From DQ towards DQG, one inequality at a time: H₂PNH⁺, (6e, 5o)

The model geometry is planar Cs, with these bond lengths in Å: P–N 1.52; N–H1 1.02; P–H2 1.41; P–H3 1.40. Angles: H2–P–N 129°, H3–P–N 116°, H1–N–P 128°. Dihedral: H2–P–N–H1 0°. H is the Coulomb Hamiltonian of 6 electrons in the 5 natural orbitals of a ¹A′ CASSCF/cc-pVDZ solution, with 9 inner orbitals (8 a′, 1 a″) kept full. This finite model is defined by its integrals in double precision, and its lower bounds say nothing about the continuum.

Orbitals (Cs labels; main atomic weights):
1 (a′): on N; N 2p 42%, N 2s 40%
2 (a′): σ(N–H1); N 2p 50%, H1 1s 33%
3 (a″): π(P–N); N 2p 52%, P 3p 47%
4 (a″): π*(P–N); P 3p 52%, N 2p 47%
5 (a′): σ*(N–H1); H1 1s 60%, N 2p 22%

The determinant Φ with occupations |22200⟩ lies at −396.5855 hartree. E is H's lowest singlet eigenvalue, in millihartree (mEh) from there, and −E will be called the correlation energy. Starting from the DQ lower bound, how much does each short violated inequality of type G buy?

Energy bounds are rounded outwards (lower ones down, upper ones up). The gaps and percentages that follow come from the printed numbers.

⟨H⟩ is linear in the one- and two-electron density matrices (the moments), so its minimum under conditions that every state obeys is a lower bound, here certified in interval arithmetic. The minimizing moments are called the optimum. With annihilators a, occupations n = a†a and their total N, ⟨B†B⟩ ≥ 0 for any linear combination B of monomials aa (D), a†a† (Q) or a†a (G). The moments are spin-invariant, and obey the sum rules ⟨X(N − 6)⟩ = ⟨XS_z⟩ = 0 for X = 1 or a†a.

Full CI (28 ¹A′ functions) gives a state Ψ with the leading weights |22200⟩ 0.9367, |22020⟩ 0.0506, |20202⟩ 0.0068, |21111⟩ 0.0036, |02220⟩ 0.0012, |20022⟩ 0.0005 and occupations 1.997, 1.981, 1.894, 0.109, 0.019. Ψ proves E ≤ −60.39 and is numerically exact, so a lower bound's gap to that is its own slack. DQ gives E ≥ −126.1, a gap of 109% of the correlation energy, and DQG gives E ≥ −62.82 (4.0%, in 0.08 s). Each step below finds a few monomials that expose a violation in the last optimum, imposes the condition on all their combinations (a small block of its matrix), and minimizes again. Progress is given as a share of the way from DQ to DQG. Moments are uncertified, and those of the DQ optimum include the occupations 1.995, 1.923, 1.895, 0.111, 0.078.

Step 1. The optimum violates G on orbitals 2 [σ(N–H1)], 3 [π(P–N)], 4 [π*(P–N)] and 5 [σ*(N–H1)]. Take B₁ = a†₄↑a₃↑, B₂ = a†₃↓a₄↓ and B₃ = a†₂↑a₅↑.
rounded mean of | Ψ | DQ
B₁†B₁ = n₃↑(1−n₄↑) = n₃↑ − n₃↑n₄↑ | 0.945 | 0.945
B₂†B₂ = (1−n₃↓)n₄↓ = n₄↓ − n₃↓n₄↓ | 0.053 | 0.053
B₃†B₃ = (1−n₂↑)n₅↑ = n₅↑ − n₂↑n₅↑ | 0.009 | 0.039
B₁†B₂ = a†₃↑a₄↑a†₃↓a₄↓ = a†₃↑a†₃↓a₄↓a₄↑ | −0.220 | −0.230
B₁†B₃ = a†₃↑a₄↑a†₂↑a₅↑ = −a†₂↑a†₃↑a₅↑a₄↑ | 0.017 | 0.189
B₂†B₃ = a†₄↓a₃↓a†₂↑a₅↑ = −a†₂↑a†₄↓a₅↑a₃↓ | −0.005 | 0.003
For B = B₁ + 2B₂ − 2B₃, the last column gives ⟨B†B⟩ = 0.945 + 4×0.053 + 4×0.039 − 4×0.230 − 4×0.189 − 8×0.003 = −0.387, against 0.285 in Ψ. Then E ≥ −100.1, up by 26.0, and 41% of the way.

Step 2. The optimum violates G on orbitals 2 [σ(N–H1)], 3 [π(P–N)], 4 [π*(P–N)] and 5 [σ*(N–H1)]. Take B₁ = a†₄↑a₃↑, B₂ = a†₂↑a₅↑ and B₃ = a†₂↓a₅↓.
rounded mean of | Ψ | after step 1
B₁†B₁ = n₃↑(1−n₄↑) = n₃↑ − n₃↑n₄↑ | 0.945 | 0.957
B₂†B₂ = (1−n₂↑)n₅↑ = n₅↑ − n₂↑n₅↑ | 0.009 | 0.033
B₃†B₃ = (1−n₂↓)n₅↓ = n₅↓ − n₂↓n₅↓ | 0.009 | 0.033
B₁†B₂ = a†₃↑a₄↑a†₂↑a₅↑ = −a†₂↑a†₃↑a₅↑a₄↑ | 0.017 | 0.141
B₁†B₃ = a†₃↑a₄↑a†₂↓a₅↓ = −a†₂↓a†₃↑a₅↓a₄↑ | 0.034 | 0.186
B₂†B₃ = a†₅↑a₂↑a†₂↓a₅↓ = −a†₂↓a†₅↑a₅↓a₂↑ | 0.001 | 0.000
For B = B₁ − 2B₂ − 3B₃, the last column gives ⟨B†B⟩ = 0.957 + 4×0.033 + 9×0.033 − 4×0.141 − 6×0.186 + 12×0.000 = −0.294, against 0.802 in Ψ. Then E ≥ −95.2, up by 4.9, and 49% of the way.

Step 3. The optimum violates G on orbitals 2 [σ(N–H1)], 3 [π(P–N)], 4 [π*(P–N)] and 5 [σ*(N–H1)]. Take B₁ = a†₅↓a₂↓, B₂ = a†₄↓a₃↓ and B₃ = a†₂↑a₅↑.
rounded mean of | Ψ | after step 2
B₁†B₁ = n₂↓(1−n₅↓) = n₂↓ − n₂↓n₅↓ | 0.990 | 0.972
B₂†B₂ = n₃↓(1−n₄↓) = n₃↓ − n₃↓n₄↓ | 0.945 | 0.954
B₃†B₃ = (1−n₂↑)n₅↑ = n₅↑ − n₂↑n₅↑ | 0.009 | 0.028
B₁†B₂ = a†₂↓a₅↓a†₄↓a₃↓ = −a†₂↓a†₄↓a₅↓a₃↓ | −0.011 | −0.011
B₁†B₃ = a†₂↓a₅↓a†₂↑a₅↑ = a†₂↑a†₂↓a₅↓a₅↑ | −0.085 | −0.156
B₂†B₃ = a†₃↓a₄↓a†₂↑a₅↑ = −a†₂↑a†₃↓a₅↑a₄↓ | 0.034 | 0.132
For B = B₁ − B₂ + 5B₃, the last column gives ⟨B†B⟩ = 0.972 + 0.954 + 25×0.028 + 2×0.011 − 10×0.156 − 10×0.132 = −0.232, against 0.992 in Ψ. Then E ≥ −84.9, up by 10.3, and 65% of the way.

Step 4. The optimum violates G on orbitals 2 [σ(N–H1)], 3 [π(P–N)], 4 [π*(P–N)] and 5 [σ*(N–H1)]. Take B₁ = a†₄↓a₃↓, B₂ = a†₃↑a₄↑ and B₃ = a†₂↑a₅↑.
rounded mean of | Ψ | after step 3
B₁†B₁ = n₃↓(1−n₄↓) = n₃↓ − n₃↓n₄↓ | 0.945 | 0.943
B₂†B₂ = (1−n₃↑)n₄↑ = n₄↑ − n₃↑n₄↑ | 0.053 | 0.053
B₃†B₃ = (1−n₂↑)n₅↑ = n₅↑ − n₂↑n₅↑ | 0.009 | 0.024
B₁†B₂ = a†₃↓a₄↓a†₃↑a₄↑ = a†₃↑a†₃↓a₄↓a₄↑ | −0.220 | −0.194
B₁†B₃ = a†₃↓a₄↓a†₂↑a₅↑ = −a†₂↑a†₃↓a₅↑a₄↓ | 0.034 | 0.105
B₂†B₃ = a†₄↑a₃↑a†₂↑a₅↑ = −a†₂↑a†₄↑a₅↑a₃↑ | −0.011 | 0.016
For B = B₁ + 3B₂ − 3B₃, the last column gives ⟨B†B⟩ = 0.943 + 9×0.053 + 9×0.024 − 6×0.194 − 6×0.105 − 18×0.016 = −0.446, against 0.177 in Ψ. Then E ≥ −83.7, up by 1.2, and 67% of the way.

Step 5. The optimum violates G on orbitals 3 [π(P–N)], 4 [π*(P–N)] and 5 [σ*(N–H1)]. Take B₁ = a†₃↑a₅↓ and B₂ = a†₄↑a₅↓.
rounded mean of | Ψ | after step 4
B₁†B₁ = (1−n₃↑)n₅↓ = n₅↓ − n₃↑n₅↓ | 0.0017 | 0.0139
B₂†B₂ = (1−n₄↑)n₅↓ = n₅↓ − n₄↑n₅↓ | 0.0072 | −0.0002
B₁†B₂ = −n₅↓a†₄↑a₃↑ | −0.0001 | −0.0108
The last column's −0.0002 for B₂ is already impossible, and the cross term makes it worse. For B = B₁ + B₂, ⟨B†B⟩ = 0.0139 − 0.0002 − 2×0.0108 = −0.0079, against 0.0087 in Ψ. Then E ≥ −83.4, up by 0.3, and 67% of the way.

Step 6. The optimum violates G on orbitals 2 [σ(N–H1)], 3 [π(P–N)], 4 [π*(P–N)] and 5 [σ*(N–H1)]. Take B₁ = a†₄↑a₂↓, B₂ = a†₃↑a₂↓ and B₃ = a†₃↑a₅↓.
rounded mean of | Ψ | after step 5
B₁†B₁ = n₂↓(1−n₄↑) = n₂↓ − n₂↓n₄↑ | 0.938 | 0.940
B₂†B₂ = n₂↓(1−n₃↑) = n₂↓ − n₂↓n₃↑ | 0.051 | 0.028
B₃†B₃ = (1−n₃↑)n₅↓ = n₅↓ − n₃↑n₅↓ | 0.002 | 0.010
B₁†B₂ = −n₂↓a†₃↑a₄↑ | 0.000 | 0.006
B₁†B₃ = a†₂↓a₄↑a†₃↑a₅↓ = a†₂↓a†₃↑a₅↓a₄↑ | −0.034 | −0.095
B₂†B₃ = (1 − n₃↑)a†₂↓a₅↓ | −0.001 | −0.016
For B = B₁ + 3B₂ + 7B₃, the last column gives ⟨B†B⟩ = 0.940 + 9×0.028 + 49×0.010 + 6×0.006 − 14×0.095 − 42×0.016 = −0.284, against 0.977 in Ψ. Then E ≥ −82.9, up by 0.5, and 68% of the way.

Step 7. The optimum violates G on orbitals 2 [σ(N–H1)], 3 [π(P–N)], 4 [π*(P–N)] and 5 [σ*(N–H1)]. Take B₁ = a†₅↑a₂↑, B₂ = a†₄↓a₃↓ and B₃ = a†₃↑a₄↑.
rounded mean of | Ψ | after step 6
B₁†B₁ = n₂↑(1−n₅↑) = n₂↑ − n₂↑n₅↑ | 0.990 | 0.977
B₂†B₂ = n₃↓(1−n₄↓) = n₃↓ − n₃↓n₄↓ | 0.945 | 0.951
B₃†B₃ = (1−n₃↑)n₄↑ = n₄↑ − n₃↑n₄↑ | 0.053 | 0.044
B₁†B₂ = a†₂↑a₅↑a†₄↓a₃↓ = −a†₂↑a†₄↓a₅↑a₃↓ | −0.005 | −0.014
B₁†B₃ = a†₂↑a₅↑a†₃↑a₄↑ = −a†₂↑a†₃↑a₅↑a₄↑ | 0.017 | 0.115
B₂†B₃ = a†₃↓a₄↓a†₃↑a₄↑ = a†₃↑a†₃↓a₄↓a₄↑ | −0.220 | −0.185
For B = B₁ − 2B₂ − 9B₃, the last column gives ⟨B†B⟩ = 0.977 + 4×0.951 + 81×0.044 + 4×0.014 − 18×0.115 − 36×0.185 = −0.329, against 0.857 in Ψ. Then E ≥ −82.5, up by 0.4, and 69% of the way.

Step 8. The optimum violates G on orbitals 2 [σ(N–H1)], 3 [π(P–N)], 4 [π*(P–N)] and 5 [σ*(N–H1)]. Take B₁ = a†₅↓a₂↓, B₂ = a†₄↑a₃↑ and B₃ = a†₂↑a₅↑.
rounded mean of | Ψ | after step 7
B₁†B₁ = n₂↓(1−n₅↓) = n₂↓ − n₂↓n₅↓ | 0.9901 | 0.9777
B₂†B₂ = n₃↑(1−n₄↑) = n₃↑ − n₃↑n₄↑ | 0.9451 | 0.9465
B₃†B₃ = (1−n₂↑)n₅↑ = n₅↑ − n₂↑n₅↑ | 0.0088 | 0.0218
B₁†B₂ = a†₂↓a₅↓a†₄↑a₃↑ = −a†₂↓a†₄↑a₅↓a₃↑ | −0.0052 | −0.0114
B₁†B₃ = a†₂↓a₅↓a†₂↑a₅↑ = a†₂↑a†₂↓a₅↓a₅↑ | −0.0849 | −0.1105
B₂†B₃ = a†₃↑a₄↑a†₂↑a₅↑ = −a†₂↑a†₃↑a₅↑a₄↑ | 0.0166 | 0.1105
For B = B₁ − B₂ + 8B₃, the last column gives ⟨B†B⟩ = 0.9777 + 0.9465 + 64×0.0218 + 2×0.0114 − 16×0.1105 − 16×0.1105 = −0.1938, against 0.8848 in Ψ. Then E ≥ −82.1, up by 0.4, and 70% of the way.

Step 9. The optimum violates G on orbitals 1 [on N], 2 [σ(N–H1)] and 3 [π(P–N)]. Take B₁ = a†₃↑a₂↓, B₂ = a†₁↑a₃↓ and B₃ = a†₂↑a₃↓.
rounded mean of | Ψ | after step 8
B₁†B₁ = n₂↓(1−n₃↑) = n₂↓ − n₂↓n₃↑ | 0.0511 | 0.0281
B₂†B₂ = (1−n₁↑)n₃↓ = n₃↓ − n₁↑n₃↓ | 0.0014 | 0.0044
B₃†B₃ = (1−n₂↑)n₃↓ = n₃↓ − n₂↑n₃↓ | 0.0073 | 0.0026
B₁†B₂ = a†₂↓a₃↑a†₁↑a₃↓ = −a†₁↑a†₂↓a₃↓a₃↑ | 0.0019 | 0.0063
B₁†B₃ = a†₂↓a₃↑a†₂↑a₃↓ = −a†₂↑a†₂↓a₃↓a₃↑ | −0.0030 | −0.0088
B₂†B₃ = −n₃↓a†₂↑a₁↑ | 0.0002 | 0.0024
For B = B₁ − B₂ + 2B₃, the last column gives ⟨B†B⟩ = 0.0281 + 0.0044 + 4×0.0026 − 2×0.0063 − 4×0.0088 − 4×0.0024 = −0.0145, against 0.0651 in Ψ. Then E ≥ −82.0, up by 0.1, and 70% of the way.

Step 10. The optimum violates G on orbitals 2 [σ(N–H1)], 3 [π(P–N)], 4 [π*(P–N)] and 5 [σ*(N–H1)]. Take B₁ = a†₄↑a₂↓, B₂ = a†₃↑a₅↓ and B₃ = a†₄↑a₅↓.
rounded mean of | Ψ | after step 9
B₁†B₁ = n₂↓(1−n₄↑) = n₂↓ − n₂↓n₄↑ | 0.9381 | 0.9410
B₂†B₂ = (1−n₃↑)n₅↓ = n₅↓ − n₃↑n₅↓ | 0.0017 | 0.0144
B₃†B₃ = (1−n₄↑)n₅↓ = n₅↓ − n₄↑n₅↓ | 0.0072 | 0.0035
B₁†B₂ = a†₂↓a₄↑a†₃↑a₅↓ = a†₂↓a†₃↑a₅↓a₄↑ | −0.0342 | −0.0999
B₁†B₃ = (1 − n₄↑)a†₂↓a₅↓ | 0.0008 | 0.0137
B₂†B₃ = −n₅↓a†₄↑a₃↑ | −0.0001 | −0.0071
For B = B₁ + 8B₂ + 8B₃, the last column gives ⟨B†B⟩ = 0.9410 + 64×0.0144 + 64×0.0035 − 16×0.0999 + 16×0.0137 − 128×0.0071 = −0.2014, against 0.9605 in Ψ. Then E ≥ −81.8, up by 0.2, and 70% of the way.

Some later steps, taken in the same way:
step | type | the block's lowest eigenvalue | E ≥ | of the way | gap over −E
15 | G | −0.00070 | −81.5 | 70% | 35%
17 | G | −0.00010 | −81.5 | 70% | 35%

At step 10, withdrawing the block of step 1, 2, 3, 4, 5, 6, 7, 8, 9 or 10 would cost 5.8, under 0.1, 8.0, 1.2, under 0.1, 0.4, 0.1, 0.3, 0.2 or 0.2 mEh. After step 17 the search finds nothing more to add. After step 17, the whole matrix still has an eigenvalue of −0.069 in G.